N-representability conditions along a potential curve: starting from 5 electrons in 5 orbitals of the radical [CH]=C[SiH3] with its Si–H8 bond stretched to 1.70 Å

We compare three geometries.
A. The radical C₂H₅Si (SMILES [CH]=C[SiH3], with its heavy atoms numbered from the left), with its Si–H8 bond stretched from 1.46 to 1.70 Å. Bond lengths in Å: C2–Si 1.93.
B. The radical C₂H₅Si, with its Si–H8 bond stretched from 1.46 to 2.00 Å. Bond lengths in Å: C2–Si 1.93.
C. The radical C₂H₅Si, with its Si–H8 bond stretched from 1.46 to 2.35 Å. Bond lengths in Å: C2–Si 1.93.

We keep 5 electrons in 5 localized ROHF/cc-pVDZ orbitals of the doublet, and freeze the other 26. Filled in the mean field: 1 = σ(C2–Si), 2 = σ(Si–H8). Half filled: 3 = sp(C1). Empty: 4 = σ*(Si–H8), 5 = σ*(C2–Si).

H = Σ h_pq E_pq + ½ Σ (pq|rs)(E_pq E_rs − δ_qr E_ps), where E_pq = a_p†a_q + b_p†b_q, and a and b annihilate up and down electrons. Our bounds are for this finite model, defined by these rounded integrals, with h_pq = h_qp, (pq|rs) = (qp|rs) = (rs|pq) and all others zero. Repulsion integrals under 15 were replaced by their mean field. All energies are in millihartree. H leaves out the nuclear repulsion and the frozen electrons' energy, which change with the geometry, so only the gaps can be compared between geometries. Each integral is given at A/B/C.
h11 = −1978/−1955/−1930, h22 = −1686/−1536/−1397, h33 = −1234/−1227/−1222, h44 = −1220/−1233/−1223, h55 = −1239/−1208/−1180, h12 = −53/−44/−36, h13 = −47/−40/−34, h14 = −37/−29/−21, h15 = −58/−65/−71, h23 = −7/−15/−16, h24 = −34/−55/−69, h25 = 57/54/54, h34 = −35/−37/−38, h35 = 45/40/36, h45 = 51/39/50
(11|11) = 587/587/586, (11|22) = 251/236/221, (11|33) = 283/282/281, (11|44) = 281/273/266, (11|55) = 463/464/466, (22|22) = 540/486/438, (22|33) = 146/141/136, (22|44) = 463/430/393, (22|55) = 277/258/238, (33|33) = 553/553/553, (33|44) = 161/158/156, (33|55) = 239/239/240, (44|44) = 442/420/392, (44|55) = 298/287/278, (55|55) = 421/422/424
(13|13) = 28/27/27, (15|15) = 101/101/102, (24|24) = 115/118/120, (45|45) = 20/19/18
(11|13) = 54/53/52, (11|14) = −16/−20/−21, (11|15) = 89/88/86, (11|24) = 45/51/56, (11|25) = −28/−27/−27, (11|45) = −32/−31/−25, (22|13) = 28/25/22, (22|14) = 26/24/21, (22|15) = −33/−29/−25, (22|24) = −71/−65/−64, (22|34) = 18/18/19, (22|35) = −23/−20/−18, (33|13) = −63/−62/−62, (33|15) = 35/35/35, (33|23) = 0/15/16, (33|24) = 15/18/20, (33|34) = −17/−21/−24, (33|35) = 47/48/48, (44|13) = 30/29/27, (44|14) = 18/17/0, (44|15) = −32/−30/−29, (44|24) = −51/−42/−32, (44|34) = 0/15/15, (44|35) = −23/−22/−21, (55|13) = 41/41/40, (55|15) = 54/55/56, (55|24) = 46/53/59, (55|25) = 0/0/−15, (55|45) = −16/−16/0
(14|15) = 0/−15/0, (15|35) = 19/18/18

We want one set of conditions that bounds the energy E of the lowest doublet well at all three geometries. Which are needed where? The variational 2-RDM (two-electron reduced density matrix) lower bound, or bootstrap, is a semidefinite program. Its unknowns are the one- and two-body moments (expectation values), and it minimizes ⟨H⟩ under conditions that the true state meets. The moments that it finds, the minimizer, need not be those of any state. They can be taken real, and averaged over spin rotations. For an open shell, averaging over rotations makes the program smaller but the bound weaker. We start with the sum rules ⟨N⟩ = 5, ⟨E_pq N⟩ = 5⟨E_pq⟩ and ⟨S²⟩ = ¾, and with ⟨O†O⟩ ≥ 0 for every O that removes two electrons (the P condition), adds two (Q) or moves one (G). At each step we try further conditions, going on to larger ones, up to a limit, if none gains much. We shortlist them by their results, and from that list keep the cheapest that lowers the largest gap at least three quarters as much as the best.

For orbital 1, say, α1 = a1†a1, β1 = b1†b1, α1′ = 1 − α1, n1 = E11, m1 = 2 − n1, q1 = n1 − 1, S1 is its spin, and z1, s1 and d1 project on zero, single and double occupation. Numbers are computed in floating point unless they are called proved. Proved bounds are rounded outwards. Unproved energies and gains can be off by 1 in their last digit, as we round them so that they add up. Working uses the printed numbers, an expectation value given without working uses the unrounded moments, and a 0 may be a small number rounded.

The upper bounds come from trial states. Their main configurations are given as the number of electrons in each orbital, with their weights rounded down.
At A, the lowest doublet eigenvector is at −5622.591, with 22100 97.9%, 20120 1.3%, 02102 0.56%, 12002 0.04%, 21200 0.02%.
At B, the lowest doublet eigenvector is at −5400.483, with 22100 96.7%, 20120 2.5%, 02102 0.55%, 12002 0.03%, 02111 0.03%.
At C, the lowest doublet eigenvector is at −5196.185, with 22100 94.4%, 20120 4.7%, 02102 0.55%, 21110 0.08%, 12002 0.03%, 11120 0.03%.

Step 1. P, Q and G leave gaps of 0.896, 1.175 and 1.561.

We look at A. We show a few of the moments, rounded, in units of 10⁻⁴. We mostly pick ones that differ a lot from the trial state's, or that a test below depends on.
moment | meaning | trial state | minimizer
d5 | σ*(C2–Si) doubly occupied | 62 | 71
m1m2 | holes in σ(C2–Si) times holes in σ(Si–H8) | 5 | 261
m2n5 | holes in σ(Si–H8) times electrons in σ*(C2–Si) | 4 | 273
n4n5 | electrons in σ*(Si–H8) times electrons in σ*(C2–Si) | 4 | 260
S3·S5 | spin correlation of sp(C1) and σ*(C2–Si) | 0 | −61
E53 | an electron from sp(C1) to σ*(C2–Si) | 22 | 3
E51² | a pair from σ(C2–Si) to σ*(C2–Si) | −1509 | −1624
Against the trial state, the minimizer changes the terms of H that move no electrons by +1.71. Among the others, it saves most on moving a pair from σ(C2–Si) to σ*(C2–Si) (−1.16), then an electron from sp(C1) to σ*(C2–Si) (−0.58), then a pair from σ(Si–H8) to σ*(Si–H8) (−0.42).

To find the numbered tests, we scan thousands of simple inequalities at the minimizer, and pick a few that it breaks, favouring short ones with a large estimated gain.

(1) The spin of σ*(C2–Si) can't pair fully with σ(Si–H8) and sp(C1) at once. They have spin j ≤ 1, and its product with a spin ½ is at least −(j + 1)/2. So S5·(S2 + S3) ≥ −s5.
⟨s5 + S2·S5 + S3·S5⟩ = 1 + 0 + (−61) = −60, which is impossible. The trial state gives 0.5.

We look at B.
moment | meaning | trial state | minimizer
z2 | σ(Si–H8) empty | 255 | 265
S2·S3 | spin correlation of σ(Si–H8) and sp(C1) | 0 | 72
S3·S5 | spin correlation of sp(C1) and σ*(C2–Si) | 0 | −75
E42² | a pair from σ(Si–H8) to σ*(Si–H8) | −3144 | −3205
E51² | a pair from σ(C2–Si) to σ*(C2–Si) | −1510 | −1626
Against the trial state, the minimizer changes the terms of H that move no electrons by +2.70. Among the others, it saves most on moving a pair from σ(C2–Si) to σ*(C2–Si) (−1.17), then a pair from σ(Si–H8) to σ*(Si–H8) (−0.71), then an electron from σ(C2–Si) to sp(C1) (−0.67).

(2) The spin of sp(C1) can couple to σ(Si–H8) only while that holds one electron, and S2·S3 is −¾ in a singlet and ¼ in a triplet. So S2·S3 ≤ ¼ s2.
⟨¼ s2 − S2·S3⟩ = ¼(6) − 72 = −70.5, which is impossible. The trial state gives 0.7.

We look at C.
moment | meaning | trial state | minimizer
S1·S3 | spin correlation of σ(C2–Si) and sp(C1) | 0 | −37
S2·S3 | spin correlation of σ(Si–H8) and sp(C1) | 1 | 114
S3·S5 | spin correlation of sp(C1) and σ*(C2–Si) | 0 | −73
E31 | an electron from σ(C2–Si) to sp(C1) | 2 | −14
E51² | a pair from σ(C2–Si) to σ*(C2–Si) | −1528 | −1700
Against the trial state, the minimizer changes the terms of H that move no electrons by +4.20. Among the others, it saves most on moving a pair from σ(C2–Si) to σ*(C2–Si) (−1.75), then an electron from σ(C2–Si) to sp(C1) (−1.02), then a pair from σ(Si–H8) to σ*(Si–H8) (−0.99).

(3) An odd number of electrons in sp(C1) leaves a net spin. With Y = q3 and T = 2 S2 − S3 − 2 S5, Y + 2Tz is odd, so its square is at least 1, and averaging over rotations gives 3Y² + 4T² ≥ 3.
⟨Y²⟩ = ⟨1 − s3⟩ = 10000 − 9951 = 49
⟨T²⟩ = ⟨3 s2 + ¾ s3 + 3 s5 − 4 S2·S3 − 8 S2·S5 + 4 S3·S5⟩ = 3(28) + ¾(9951) + 3(1) − 4(114) − 8(0) + 4(−73) ≈ 6802
⟨3Y² + 4T² − 3⟩ = 3(49) + 4(6802) − 30000 = −2645, which is impossible. The trial state gives 155.

(4) Let T = S1 + S3 + S5, the spin of σ(C2–Si), sp(C1) and σ*(C2–Si), and X = s3 − s1 − s5. If just 3 is singly occupied, X = 1 and a spin is left over, so T² ≥ ¾. Otherwise X ≤ 0. So T² ≥ ¾X.
⟨T² − ¾X⟩ = ⟨(3/2) s1 + (3/2) s5 + 2 S1·S3 + 2 S1·S5 + 2 S3·S5⟩ = (3/2)(5) + (3/2)(1) + 2(−37) + 2(0) + 2(−73) = −211, which is impossible. The trial state gives 12.1.

Erdahl's T1 condition is ⟨O†O + OO†⟩ ≥ 0 for any sum O of products of three annihilators. The three-body terms cancel. T2 is like T1, but for products of a creator followed by two annihilators. Braces limit O to some orbitals. Three sets in braces give the orbitals for each of O's three factors. Doublet or quartet limits O to that spin.
A condition's cost is its number of Lagrange multipliers: one for an equation or inequality, and r(r + 1)/2 for each spin block with r rows, which makes 1000 for P, Q and G. Its gain is the rise in the bound when we add it and solve again.
To search for good orbitals for a type of condition, we estimate the gains of many choices at one geometry, solve with up to three of the most promising, and list the best at that geometry. Other candidates may just take the orbitals of a numbered test. In all we solve with 22 conditions, and list 13.
condition | cost | gain at A | gain at B | gain at C | largest gap
(1) alone | 1 | 0.111 | 0.105 | 0.140 | 1.421
(2) alone | 1 | 0.027 | 0.066 | 0.089 | 1.472
(4) alone | 1 | 0.092 | 0.148 | 0.231 | 1.330
(3) alone | 1 | 0.083 | 0.110 | 0.133 | 1.428
(2) for every choice of orbitals | 20 | 0.135 | 0.182 | 0.212 | 1.349
quartet T2 on {3}†{1,4,5}{2,4,5} | 21 | 0.128 | 0.196 | 0.233 | 1.328
(1) for every choice of orbitals | 30 | 0.128 | 0.156 | 0.260 | 1.301
(4) for every choice of orbitals | 30 | 0.114 | 0.154 | 0.250 | 1.311
T1 on {2,3,4} | 37 | 0.131 | 0.370 | 0.486 | 1.075
T2 on {3,5} | 39 | 0.220 | 0.162 | 0.251 | 1.310
quartet T2 on {1,3,4}†{1,5}{4,5} | 45 | 0.121 | 0.250 | 0.395 | 1.166
(3) for every choice of orbitals | 60 | 0.127 | 0.165 | 0.195 | 1.366
T2 on {1,3,4}†{4}{1,2,3} | 216 | 0.131 | 0.333 | 0.512 | 1.049
We keep T1 on {2,3,4}, and the gaps become 0.765, 0.805 and 1.075.

Step 2. The largest gap is at C.
moment | meaning | trial state | minimizer
z1 | σ(C2–Si) empty | 59 | 71
m1m2 | holes in σ(C2–Si) times holes in σ(Si–H8) | 16 | 276
m2n5 | holes in σ(Si–H8) times electrons in σ*(C2–Si) | 14 | 286
S3·S5 | spin correlation of sp(C1) and σ*(C2–Si) | 0 | −26
E51² | a pair from σ(C2–Si) to σ*(C2–Si) | −1528 | −1654

(5) An odd number of electrons in sp(C1) leaves a net spin. With Y = q3 and T = 2 S1 − S3 − 2 S5, Y + 2Tz is odd, so 3Y² + 4T² ≥ 3.
⟨Y²⟩ = ⟨1 − s3⟩ = 10000 − 9976 = 24
⟨T²⟩ = ⟨3 s1 + ¾ s3 + 3 s5 − 4 S1·S3 − 8 S1·S5 + 4 S3·S5⟩ = 3(7) + ¾(9976) + 3(1) − 4(4) − 8(0) + 4(−26) = 7386
⟨3Y² + 4T² − 3⟩ = 3(24) + 4(7386) − 30000 = −384, which is impossible. The trial state gives 106.

(6) This tests the amplitude for moving a pair from σ(Si–H8) to σ*(Si–H8) with the T2 operators u = b1†a2b2 and v = b1†a4b4, writing (u,v) for ⟨u†v + vu†⟩.
(u,u) = ⟨β1′α2β2 + β1α2′β2′⟩ = ⟨½ m1 + z2 − ½ m1m2⟩ = ½(148) + 496 − ½(276) = 432
(v,v) = ⟨β1′α4β4 + β1α4′β4′⟩ = ⟨1 − ½ m1 − n4 + d4 + ½ m1n4⟩ = 10000 − ½(148) − 1025 + 497 + ½(254) = 9525
(u,v) = ⟨a4†b4†b2a2⟩ = ⟨½ E42²⟩ = ½(−4314) = −2157
For O = 9u + 2v, (O,O) = 81(432) + 4(9525) + 36(−2157) = −4560, which is impossible. The trial state gives 4468. Mixing in 4560/9028 ≈ 51% of the trial state would repair it, so alone it can close at most that much of the gap.

We can ask that a few orbitals have a positive reduced density matrix, with only the electron numbers and spins that the other orbitals can complete. Its higher moments are new unknowns, shared with any other condition on those orbitals.
We solve with 15 conditions, and list 9.
condition | cost | gain at A | gain at B | gain at C | largest gap
(6) alone | 1 | 0.000 | 0.006 | 0.136 | 0.939
T2 on {3,5} | 39 | 0.132 | 0.065 | 0.097 | 0.978
T2 on {1}†{2,4}{1,2,4} | 42 | 0.138 | 0.095 | 0.217 | 0.858
density matrix of {1,3,5} | 103 | 0.273 | 0.198 | 0.282 | 0.793
density matrix of {1,2,4} | 103 | 0.403 | 0.327 | 0.457 | 0.618
quartet T2 on {1,2,4}†{1,4,5}{2,4,5} | 171 | 0.159 | 0.210 | 0.232 | 0.843
T2 on {1,2,4}†{1}{2,4,5} | 216 | 0.136 | 0.150 | 0.203 | 0.872
T1 on {2,3,4,5} | 220 | 0.307 | 0.230 | 0.306 | 0.769
T1 on {1,2,3,5} | 220 | 0.271 | 0.254 | 0.410 | 0.665
We keep the density matrix of {1,2,4}, and the gaps become 0.362, 0.478 and 0.618.

Step 3. The largest gap is at C.
moment | meaning | trial state | minimizer
z1 | σ(C2–Si) empty | 59 | 65
m2n5 | holes in σ(Si–H8) times electrons in σ*(C2–Si) | 14 | 81
S1·S3 | spin correlation of σ(C2–Si) and sp(C1) | 0 | 16
S3·S5 | spin correlation of sp(C1) and σ*(C2–Si) | 0 | −30
E51² | a pair from σ(C2–Si) to σ*(C2–Si) | −1528 | −1588

(7) The spin of sp(C1) can couple to σ(C2–Si) only while that holds one electron. So S1·S3 ≤ ¼ s1.
⟨¼ s1 − S1·S3⟩ = ¼(7) − 16 = −14.25, which is impossible. The trial state gives 2.

(8) W = S3·S5 − 2 S2·S5 vanishes unless σ*(C2–Si) has an unpaired electron. If only orbital 3 has one too, W ≥ −¾, and if only 2 has, W ≥ −½. If both have, W is −¼ in the quartet and ¼ ± ½√7 in the doublets. So, rounding down, W ≥ −(9/8) s5.
⟨(9/8) s5 + S3·S5 − 2 S2·S5⟩ = (9/8)(1) + (−30) − 2(1) ≈ −31, which is impossible. The trial state gives 0.8.

T2′ extends T2 by letting each of its two squares add its own single annihilators, on any of the same orbitals, to O.
We solve with 20 conditions, and list 10.
condition | cost | gain at A | gain at B | gain at C | largest gap
(7) alone | 1 | 0.025 | 0.025 | 0.016 | 0.602
(7) for every choice of orbitals | 20 | 0.025 | 0.025 | 0.021 | 0.597
T2 on {3,5} | 39 | 0.124 | 0.033 | 0.114 | 0.504
quartet T2 on {3,4,5} | 45 | 0.037 | 0.085 | 0.080 | 0.538
T2 on {2,4,5}†{3}{3,5} | 51 | 0.168 | 0.086 | 0.168 | 0.450
(8) for every choice of orbitals | 60 | 0.022 | 0.023 | 0.047 | 0.571
T2′ on {3,5} | 81 | 0.140 | 0.055 | 0.130 | 0.488
density matrix of {2,3,5} | 103 | 0.176 | 0.090 | 0.220 | 0.398
T2 on {4,5}†{3,4}{3,4,5} | 157 | 0.148 | 0.147 | 0.221 | 0.397
quartet T2 on {1,4,5}†{2,4,5}{3,4,5} | 171 | 0.089 | 0.098 | 0.103 | 0.515
We keep T2 on {2,4,5}†{3}{3,5}, and the gaps become 0.194, 0.392 and 0.450.

Step 4. The largest gap is at C. The unit is now 10⁻⁵.
moment | meaning | trial state | minimizer
d5 | σ*(C2–Si) doubly occupied | 630 | 663
m2n5 | holes in σ(Si–H8) times electrons in σ*(C2–Si) | 136 | 693
n4n5 | electrons in σ*(Si–H8) times electrons in σ*(C2–Si) | 133 | 621
E42² | a pair from σ(Si–H8) to σ*(Si–H8) | −42687 | −43025
E53n4 | an electron from sp(C1) to σ*(C2–Si), times electrons in σ*(Si–H8) | 55 | 1575

(9) This tests the amplitude for moving an electron from sp(C1) to σ*(C2–Si) with the T2′ operators u = b5†b4a5, v = b5†a3b4 and w = β1′a5.
(u,u) = ⟨β4α5β5′ + β4′α5′β5⟩ = ⟨½ n5 − d5 − ⅔ S4·S5⟩ = ½(1345) − 663 − ⅔(15) = −0.5, which is already impossible
(v,v) = ⟨α3β4β5′ + α3′β4′β5⟩ = ⟨¼ n4 + ¼ n5 + ¼ q3n4 − ¼ q3n5 − ¼ n4n5 − ⅓ S3·S4 + ⅓ S3·S5 − ⅓ S4·S5⟩ = ¼(10069) + ¼(1345) + ¼(−137) − ¼(−24) − ¼(621) − ⅓(−18) + ⅓(−11) − ⅓(15) ≈ 2667
(w,w) = ⟨β1′α5 + β1′α5′⟩ = ⟨½ m1⟩ = ½(1337) = 668.5
(u,v) = ⟨−a5†a3β4 + a5†a3β5⟩ = ⟨½ E53n5 − ⅓ E53n4 − ⅙ E43E54⟩ = ½(−54) − ⅓(1575) − ⅙(−910) ≈ −400
(u,w) = ⟨b5†b4β1′⟩ = ⟨⅙ E54m1 + ⅙ E51E14⟩ = ⅙(−185) + ⅙(−97) = −47
(v,w) = 0
For O = 10u + v + w, (O,O) = 100(−0.5) + 2667 + 668.5 + 20(−400) + 20(−47) + 2(0) = −5654.5, which is impossible. The trial state gives 2891. So alone it can close at most 5654.5/8545.5 ≈ 66% of the gap.

(10) W = S3·S5 − 2 S4·S5 vanishes unless σ*(C2–Si) has an unpaired electron. If only orbital 3 has one too, W ≥ −¾, and if only 4 has, W ≥ −½. If both have, W is −¼ in the quartet and ¼ ± ½√7 in the doublets. So, rounding down, W ≥ −(9/8) s5.
⟨(9/8) s5 + S3·S5 − 2 S4·S5⟩ = (9/8)(19) + (−11) − 2(15) ≈ −19.6, which is impossible. The trial state gives 10.8.

We solve with 28 conditions, and list 12. From a long list like this one we also drop some at random, but never the best of all at that geometry.
condition | cost | gain at A | gain at B | gain at C | largest gap
(9) alone | 1 | 0.000 | 0.000 | 0.033 | 0.417
(9) with any coefficients | 6 | 0.000 | 0.001 | 0.040 | 0.410
(10) for every choice of orbitals | 60 | 0.000 | 0.001 | 0.004 | 0.446
T2′ on {4,5} | 81 | 0.002 | 0.020 | 0.004 | 0.446
density matrix of {3,4,5} | 103 | 0.032 | 0.125 | 0.091 | 0.359
T2 on {1,3}†{2,4}{3,4} | 126 | 0.015 | 0.000 | 0.004 | 0.446
T2 on {5}†{3,5}{1,2,3,4,5} | 164 | 0.004 | 0.025 | 0.047 | 0.403
quartet T2 on {1,4,5}†{1,4,5}{2,4,5} | 171 | 0.013 | 0.073 | 0.010 | 0.440
T1 on {1,3,4,5} | 220 | 0.082 | 0.184 | 0.149 | 0.301
T1 on {4,5}{1,2,4}{1,2,3,4} | 396 | 0.107 | 0.192 | 0.165 | 0.285
quartet T2 on {1,3,5}†{1,3,4,5}{2,3,4,5} | 465 | 0.071 | 0.096 | 0.085 | 0.365
T2 on {1,2,3,4}†{2,4}{3,4} | 484 | 0.031 | 0.019 | 0.088 | 0.373
We keep T1 on {1,3,4,5}, and the gaps become 0.112, 0.208 and 0.301.

Step 5. The largest gap is at C.
moment | meaning | trial state | minimizer
d5 | σ*(C2–Si) doubly occupied | 630 | 652
m2n4 | holes in σ(Si–H8) times electrons in σ*(Si–H8) | 19391 | 19741
m2n5 | holes in σ(Si–H8) times electrons in σ*(C2–Si) | 136 | 509
n4n5 | electrons in σ*(Si–H8) times electrons in σ*(C2–Si) | 133 | 473
E42² | a pair from σ(Si–H8) to σ*(Si–H8) | −42687 | −42946

(11) This tests the amplitude for moving an electron from sp(C1) to σ*(C2–Si) with the T1 operators u = a1a3a5, v = a2a3a4 and w = a2a4a5.
(u,u) = ⟨α1α3α5 + α1′α3′α5′⟩ = ⟨¼ m1 + ¼ n5 − ¼ m1q3 − ¼ m1n5 + ¼ q3n5 + ⅓ S1·S3 + ⅓ S1·S5 + ⅓ S3·S5⟩ = 6
(v,v) = ⟨α2α3α4 + α2′α3′α4′⟩ = ⟨¼ m2 + ¼ n4 − ¼ m2q3 − ¼ m2n4 + ¼ q3n4 + ⅓ S2·S3 + ⅓ S2·S4 + ⅓ S3·S4⟩ = 15
(w,w) = ⟨α2α4α5 + α2′α4′α5′⟩ = ⟨½ m2 − ¼ m2n4 − ¼ m2n5 + ¼ n4n5 + ⅓ S2·S4 + ⅓ S2·S5 + ⅓ S4·S5⟩ = 42
(u,v) = ⟨a1†a5†a4a2⟩ = ⟨⅙ E12E54 − ⅙ E52E14⟩ = −11
(u,w) = ⟨a2†a4†a3a1⟩ = ⟨⅙ E21E43 − ⅙ E41E23⟩ = −58
(v,w) = ⟨a5†a3α2′ − a5†a3α4⟩ = ⟨⅙ E53m2 − ⅙ E53n4 + ⅙ E52E23 + ⅙ E43E54⟩ = −64
For O = u + v + w, (O,O) = 6 + 15 + 42 + 2(−11) + 2(−58) + 2(−64) = −203, which is impossible. The trial state gives 46. So alone it can close at most 203/249 ≈ 82% of the gap.

(12) This tests the amplitude for moving an electron from σ(Si–H8) to σ*(C2–Si) with the T2 operators u = b5†a1a5 and v = b2†a1a5.
(u,u) = ⟨α1α5β5′ + α1′α5′β5⟩ = ⟨½ n5 − d5 + ⅔ S1·S5⟩ = ½(1314) − 652 + ⅔(−3) = 3
(v,v) = ⟨α1β2′α5 + α1′β2α5′⟩ = ⟨½ m1 − ¼ m1m2 − ¼ m1n5 + ¼ m2n5 + ⅓ S1·S2 + ⅓ S1·S5 + ⅓ S2·S5⟩ = ½(1314) − ¼(497) − ¼(2517) + ¼(509) + ⅓(−31) + ⅓(−3) + ⅓(5) ≈ 21.1
(u,v) = ⟨b5†b2α1′ − b5†b2α5⟩ = ⟨−½ E52n5 + ⅓ E52m1 − ⅙ E51E12⟩ = −½(−7) + ⅓(−69) − ⅙(−10) ≈ −17.8
For O = 2u + v, (O,O) = 4(3) + 21.1 + 4(−17.8) ≈ −38, which is impossible. The trial state gives 15. So alone it can close at most 38/53 ≈ 72% of the gap.

We solve with 31 conditions, and list 12.
condition | cost | gain at A | gain at B | gain at C | largest gap
(11) alone | 1 | 0.000 | 0.001 | 0.004 | 0.297
(12) alone | 1 | 0.000 | 0.000 | 0.002 | 0.299
T2′ on {4,5} | 81 | 0.000 | 0.012 | 0.001 | 0.300
density matrix of {1,2,5} | 103 | 0.015 | 0.001 | 0.024 | 0.277
T1 on {1,2}{3,4}{4,5} | 126 | 0.001 | 0.022 | 0.015 | 0.286
T1 on {1,2,4,5} | 220 | 0.006 | 0.039 | 0.014 | 0.287
quartet T2 on {1,2,3,4} | 300 | 0.024 | 0.004 | 0.008 | 0.293
all of T1 | 875 | 0.061 | 0.103 | 0.100 | 0.201
T2 on {2,3,4,5}†{2,4}{1,2,3,4} | 1386 | 0.020 | 0.045 | 0.107 | 0.194
T2′ on {1,2,3,4,5}†{2,3,4}{2,3,4} | 1660 | 0.046 | 0.078 | 0.137 | 0.164
T2′ on {1,2,3,4} | 2928 | 0.057 | 0.078 | 0.181 | 0.130
T2 on {1,2,3,4,5}†{4,5}{1,2,3,4} | 3480 | 0.053 | 0.105 | 0.114 | 0.187
We keep T2′ on {1,2,3,4,5}†{2,3,4}{2,3,4}, and the gaps become 0.066, 0.130 and 0.164.

The non-parallelity error, the largest gap less the smallest, has gone from 0.665 to 0.098. For comparison, P, Q and G would leave 0.267, 0.202 and 0.341 with all of T1 at a cost of 875, or 0.003, 0.006 and 0.014 with all of T2′ at a cost of 10455.

For the member of the multiplet with Sz = S, which S₊ annihilates, instead of the average over rotations, P, Q and G alone would cost 2795 and leave an energy gap of 0.417 at A, 0.360 at B and 0.394 at C.

For the conditions that we kept, the Lagrange multipliers write H as a constant plus terms with nonnegative expectation values (a sum-of-squares certificate, too long to print). Rounding them and the trial states, checking in exact arithmetic and rounding the result outwards proves −5622.657 ≤ E(A) ≤ −5622.590, −5400.614 ≤ E(B) ≤ −5400.483 and −5196.350 ≤ E(C) ≤ −5196.185.
Evaluating the certificate in the trial state shows where the remaining gap at C is, rounded so as to add up: 0.011 in P, 0.016 in Q, 0.024 in G, 0.001 in T1 on {2,3,4}, 0.034 in the density matrix of {1,2,4}, 0.006 in T2 on {2,4,5}†{3}{3,5}, 0.022 in T1 on {1,3,4,5} and 0.050 in T2′ on {1,2,3,4,5}†{2,3,4}{2,3,4}.